Ising three-leg ladder, with J₁, J₂, J₃, J₄, J₅, J₆ and h

Each cell of an infinite three-leg ladder has spins a, b and c, each ±1. A prime marks a spin of the previous cell. The energy is the sum over cells of w = J₁(ab + bc) + J₂(aa′ + cc′) + J₃bb′ + J₄(ab′ + bc′) + J₅(ba′ + cb′) + J₆ac − h(a + b + c). Bound the least energy per cell, E₀, over all sequences, for (J₁, J₂, J₃, J₄, J₅, J₆, h) = (−1, 6, −2, −5, 4, 4, 3), (2, 2, 1, 2, −2, 2, 4) and (−2, 4, 2, −2, −1, 2, 1).

A sequence is a walk v → v′ on 8 states, the last cell, and w(x) is the cost of appending x. For any function u, u(v′) − u(v) telescopes, so E₀ ≥ min [w + u(v′) − u(v)] over all steps. Any cycle's mean cost is an upper bound, and the best u reaches the minimum mean cycle.

For (−1, 6, −2, −5, 4, 4, 3), no step is cheaper than appending ++− to −++, so E₀ ≥ −12 − 2 − 10 − 8 − 4 − 3 = −39. Let fₖ(v) = min [w + fₖ₋₁(v′)], with f₀ = 0, be the least cost of k steps from v.

v | w(+++) | w(++−) | w(+−+) | w(+−−) | w(−++) | w(−+−) | w(−−+) | w(−−−) | f₁ | f₂ | f₃ | f₄
+++ | 1 | −19 | 17 | −7 | −1 | −5 | 11 | 3 | −19 | −40 | −63 | −90
++− | −1 | 3 | −5 | −5 | −3 | 17 | −11 | 5 | −11 | −42 | −61 | −88
+−+ | 7 | 3 | 15 | 7 | −15 | −3 | −11 | −3 | −15 | −54 | −65 | −96
+−− | 5 | 25 | −7 | 9 | −17 | 19 | −33 | −1 | −33 | −56 | −83 | −98
−++ | −19 | −39 | 13 | −11 | 3 | −1 | 31 | 23 | −39 | −50 | −81 | −100
−+− | −21 | −17 | −9 | −9 | 1 | 21 | 9 | 25 | −21 | −42 | −65 | −92
−−+ | −13 | −17 | 11 | 3 | −11 | 1 | 9 | 17 | −17 | −50 | −61 | −92
−−− | −15 | 5 | −11 | 5 | −13 | 23 | −13 | 19 | −15 | −52 | −65 | −94

Cutting the walk into free pieces of k steps gives E₀ ≥ min fₖ/k = −39, −28, −83/3, −25. Karp's algorithm finds the cycle (++− +−− −−+ −++), which gives E₀ ≤ −22, leaving gaps of 37%, 13%, 12%, 6.5%. Gaps are relative to the full range of the energy per cell, from the minimum to the maximum mean cycle, 46. Take u = min [fₖ + 22k] over k = 0 to 4. Then no excess Δ = w + u(v′) − u(v) + 22 is negative:

v | u | Δ(+++) | Δ(++−) | Δ(+−+) | Δ(+−−) | Δ(−++) | Δ(−+−) | Δ(−−+) | Δ(−−−)
+++ | −2 | 23 | 5 | 31 | 0 | 6 | 15 | 29 | 19
++− | 0 | 19 | 25 | 7 | 0 | 2 | 35 | 5 | 19
+−+ | −10 | 37 | 35 | 37 | 22 | 0 | 25 | 15 | 21
+−− | −17 | 42 | 64 | 22 | 31 | 5 | 54 | 0 | 30
−++ | −17 | 18 | 0 | 42 | 11 | 25 | 34 | 64 | 54
−+− | −4 | 3 | 9 | 7 | 0 | 10 | 43 | 29 | 43
−−+ | −6 | 13 | 11 | 29 | 14 | 0 | 25 | 31 | 37
−−− | −8 | 13 | 35 | 9 | 18 | 0 | 49 | 11 | 41

Δ vanishes along −++ → ++− → +−− → −−+ → −++, which repeats (++− +−− −−+ −++), so E₀ = 2J₄ − 2J₅ − J₆ = −22. No other cycle ties. A cheapest fault, …(++− +−− −−+ −++) ++− −++ (++− +−− −−+ −++)…, pays 2 on ++− → −++. Now vary J₃ alone. As E₀ is concave, certificates at the crossings and limits (not shown) prove the whole table.

a ground state | E₀ | range
(++− −++) | J₃ − 19 | J₃ ≤ −3
(++− +−− −−+ −++) | −22 | −3 ≤ J₃ ≤ 3
(++− +−− −++) | (−63 − J₃)/3 | 3 ≤ J₃ ≤ 15/2
(++− −−+) | −16 − J₃ | J₃ ≥ 15/2

For (2, 2, 1, 2, −2, 2, 4), no step is cheaper than appending −++ to ++−, so E₀ ≥ −4 + 1 − 4 − 4 − 2 − 4 = −17.

v | w(+++) | w(++−) | w(+−+) | w(+−−) | w(−++) | w(−+−) | w(−−+) | w(−−−) | f₁ | f₂ | f₃ | f₄
+++ | −1 | −1 | −3 | 5 | −9 | −1 | −3 | 13 | −9 | −20 | −31 | −48
++− | −9 | −1 | −3 | 13 | −17 | −1 | −3 | 21 | −17 | −28 | −39 | −56
+−+ | −3 | −11 | −1 | −1 | −3 | −3 | 7 | 15 | −11 | −28 | −39 | −50
+−− | −11 | −11 | −1 | 7 | −11 | −3 | 7 | 23 | −11 | −28 | −39 | −50
−++ | −1 | −1 | −11 | −3 | −1 | 7 | −3 | 13 | −11 | −22 | −39 | −50
−+− | −9 | −1 | −11 | 5 | −9 | 7 | −3 | 21 | −11 | −22 | −39 | −50
−−+ | −3 | −11 | −9 | −9 | 5 | 5 | 7 | 15 | −11 | −28 | −39 | −50
−−− | −11 | −11 | −9 | −1 | −3 | 5 | 7 | 23 | −11 | −28 | −39 | −50

So E₀ ≥ min fₖ/k = −17, −14, −13, −14. Karp's algorithm finds the cycle (++− −++ +−+), which gives E₀ ≤ −13, leaving gaps of 11%, 2.8%, 0, 2.8%. Gaps are relative to the full range, 36. Take u = min [fₖ + 13k] over k = 0 to 4. Then no excess Δ = w + u(v′) − u(v) + 13 is negative:

v | u | Δ(+++) | Δ(++−) | Δ(+−+) | Δ(+−−) | Δ(−++) | Δ(−+−) | Δ(−−+) | Δ(−−−)
+++ | 0 | 12 | 8 | 8 | 16 | 4 | 12 | 8 | 24
++− | −4 | 8 | 12 | 12 | 28 | 0 | 16 | 12 | 36
+−+ | −2 | 12 | 0 | 12 | 12 | 12 | 12 | 20 | 28
+−− | −2 | 4 | 0 | 12 | 20 | 4 | 12 | 20 | 36
−++ | 0 | 12 | 8 | 0 | 8 | 12 | 20 | 8 | 24
−+− | 0 | 4 | 8 | 0 | 16 | 4 | 20 | 8 | 32
−−+ | −2 | 12 | 0 | 4 | 4 | 20 | 20 | 20 | 28
−−− | −2 | 4 | 0 | 4 | 12 | 12 | 20 | 20 | 36

Δ vanishes along +−+ → ++− → −++ → +−+, which repeats (++− −++ +−+), so E₀ = (6J₅ − 2J₁ − 2J₂ − J₃ − 2J₄ − J₆ − 3h)/3 = −13. No other cycle ties. A cheapest fault, …(++− −++ +−+) ++− −++ ++− −++ +−+ (++− −++ +−+)…, pays 8 on −++ → ++−. Now vary h ≥ 0 alone.

a ground state | E₀ | range
(++− −++ −−+ +−−) | −10 | 0 ≤ h ≤ 1
(++− −++ +−+) | −9 − h | 1 ≤ h ≤ 10
(+++) | 11 − 3h | h ≥ 10

For (−2, 4, 2, −2, −1, 2, 1), no step is cheaper than appending −++ to +−−, so E₀ ≥ −8 − 2 − 2 − 1 = −13.

v | w(+++) | w(++−) | w(+−+) | w(+−−) | w(−++) | w(−+−) | w(−−+) | w(−−−) | f₁ | f₂ | f₃ | f₄
+++ | −1 | −5 | 11 | −1 | −3 | 1 | 1 | −3 | −5 | −16 | −29 | −40
++− | −5 | 7 | −1 | 3 | −7 | 13 | −11 | 1 | −11 | −24 | −35 | −48
+−+ | 1 | −7 | 21 | 5 | −9 | −9 | 3 | −5 | −9 | −20 | −33 | −44
+−− | −3 | 5 | 9 | 9 | −13 | 3 | −9 | −1 | −13 | −24 | −37 | −48
−++ | −7 | −11 | 1 | −11 | 7 | 11 | 7 | 3 | −11 | −24 | −35 | −48
−+− | −11 | 1 | −11 | −7 | 3 | 23 | −5 | 7 | −11 | −20 | −31 | −44
−−+ | −5 | −13 | 11 | −5 | 1 | 1 | 9 | 1 | −13 | −24 | −37 | −48
−−− | −9 | −1 | −1 | −1 | −3 | 13 | −3 | 5 | −9 | −16 | −27 | −40

So E₀ ≥ min fₖ/k = −13, −12, −37/3, −12. Karp's algorithm finds the cycle (++− −−+), which gives E₀ ≤ −12, leaving gaps of 2.9%, 0, 0.95%, 0. Gaps are relative to the full range, 35. Take u = min [fₖ + 12k] over k = 0 to 4. Then no excess Δ = w + u(v′) − u(v) + 12 is negative:

v | u | Δ(+++) | Δ(++−) | Δ(+−+) | Δ(+−−) | Δ(−++) | Δ(−+−) | Δ(−−+) | Δ(−−−)
+++ | 0 | 11 | 7 | 23 | 10 | 9 | 13 | 12 | 9
++− | 0 | 7 | 19 | 11 | 14 | 5 | 25 | 0 | 13
+−+ | 0 | 13 | 5 | 33 | 16 | 3 | 3 | 14 | 7
+−− | −1 | 10 | 18 | 22 | 21 | 0 | 16 | 3 | 12
−++ | 0 | 5 | 1 | 13 | 0 | 19 | 23 | 18 | 15
−+− | 0 | 1 | 13 | 1 | 4 | 15 | 35 | 6 | 19
−−+ | −1 | 8 | 0 | 24 | 7 | 14 | 14 | 21 | 14
−−− | 0 | 3 | 11 | 11 | 10 | 9 | 25 | 8 | 17

Δ vanishes along −−+ → ++− → −−+, which repeats (++− −−+), so E₀ = −2J₂ − J₃ − J₆ = −12. The only other such cycle, (+−− −++), shares no state with it, so there is no residual entropy. Now vary h ≥ 0 alone.

a ground state | E₀ | range
(++− −−+) | −12 | 0 ≤ h ≤ 4
(++− −++) | −8 − h | 4 ≤ h ≤ 5
(+++) | 2 − 3h | h ≥ 5